Ground-state energy of a 1:2:1 mixture of vortices with Z = 1, 2 and 8 in 2 dimensions

Classical vortices of the species P, Q and R, with charges Z = 1, 2 and 8, fill a plane in the proportions 1:2:1. The pair energy is −Z_i Z_j ln r. A rigid background of charge density −1 neutralizes them, so a formula unit takes the area 13. Bound E₀, the infimum of the energy per formula unit PQ₂R over all periodic arrangements, with any cell.

Bounds are rounded outwards (lower ones down, upper ones up). Gaps and other differences come from the printed bounds.

Spread each charge over a disc of radius a. That can only lower the repulsions, and the smeared system's field energy is nonnegative. Undoing the self-energy and the change in the background's attraction leaves (Z²/2)(ln a − 1/4) − πZa²/4 per particle (Onsager, Lieb and Narnhofer). With one radius for all, the best area is ΣZ²/ΣZ = 73/13, so a = 1.337 and E₀ ≥ −16.78 (bounds use the unrounded a). It's better to let each cover just the background that it neutralizes, which gives Z²(½ ln a − 3/8):
species | a | bound per particle | number
P | 0.56419 | −0.66119 | 1
Q | 0.79788 | −1.95159 | 2
R | 1.5958 | −9.04462 | 1
The sum is E₀ ≥ −13.6090.

Neutral crystals can coexist as thick slabs, and their energies add. The table gives Ewald energies per particle. It has the pure crystals and the best compounds tried (overall or for this composition), whose free parameters are tuned within a range.
formula | structure type | if unmixed | change | value, at most
P | triangular | – | – | −0.660558
Q | triangular | – | – | −1.949087
R | triangular | – | – | −9.004693
QR | checkerboard | −5.476890 | −0.0028 | −5.479675
QR₂ | double rows (b/a = 3.73) | −6.652824 | 0.0018 | −6.651005
Q₂R | double rows (b/a = 2.6) | −4.300956 | −0.0013 | −4.302235
P₆R | triangles in triangles | −1.852577 | −0.0044 | −1.856996
The lowest combination with the right composition is (7/6) Q + (5/6) QR + (1/6) P₆R, with E ≤ −13.5732. Here QR is p4mm with a = 3.162, Q at (0, 0), R at (1/2, 1/2). Here P₆R is p6mm with a = 4.021, R at (0, 0), P at (0.422, 0.844). This state is 0.0358 above the better smearing bound. Overlaps account (from unrounded values) for 0.1% (P–P), 0.6% (P–R), 1.0% (Q–Q), 14.4% (Q–R) and under 0.1% (R–R), and field energy for the rest.

More generally, replace each pair energy by a smooth h_ij(r) that is no larger. If the matrix of Fourier transforms ĥ_ij(k) is positive semidefinite, the sum of h over all pairs and self-pairs is a sum of squares over k, so keeping k = 0 alone gives E₀ ≥ [Σ n_i n_j ∫(h_ij − v_ij)/13 − Σ n_i h_ii(0)]/2, where n = 1, 2, 1 and v_ij is the true pair energy. A semidefinite program takes h_ij as a Gaussian-smoothed pair energy plus a polynomial in r² times a Gaussian, and interval arithmetic verifies it. Its dual is the relaxed optimum, a set of neighbour shells (uncertified, and counted only above 0.02 neighbours) that no crystal need have. The uniform discs aren't among these functions, which is why a low degree can do worse. The table has the nearest shell of the pairs with R. Gaps are relative to ΣZ² = 73, the coupling of a formula unit.
method | R around P | R around Q | R around R | lower bound | gap | seconds (per Gaussian width)
one radius | – | – | – | −16.78 | 4.4% | –
own radii | – | – | – | −13.6090 | 0.049% | –
degree 3 | 1.18 at 2.19 | 0.98 at 2.42 | 22.8 at 3.62 | −13.880 | 0.42% | 0.5
degree 7 | 2.08 at 2.10 | 3.12 at 2.31 | 1.56 at 3.13 | −13.6025 | 0.040% | 0.7
degree 15 | 2.59 at 2.07 | 1.82 at 2.31 | 2.77 at 3.09 | −13.5922 | 0.026% | 1.5
degree 25 | 2.36 at 2.07 | 2.14 at 2.30 | 2.43 at 3.09 | −13.5918 | 0.025% | 3.2
So −13.5918 ≤ E₀ ≤ −13.5732. For comparison, Q has 6 Q around Q at 1.52; QR has 4 Q around Q at 3.16, 4 R around Q at 2.24 and 4 R around R at 3.16; P₆R has 2 P around P at 1.07, 2 R around P at 2.08 and 6 R around R at 4.02.

Do the species mix? For one species with Z = 1 at density 1, the same method proves an energy ε of at least −0.6605588 per particle. By scaling, a fully separated state, whatever its crystals, has E ≥ Σ n Z²(ε + ¼ ln Z) ≥ −13.5635, and the pure crystals above give E ≤ −13.5634. The combination above is lower, so mixing saves between 0.0097 and 0.0284 per formula unit.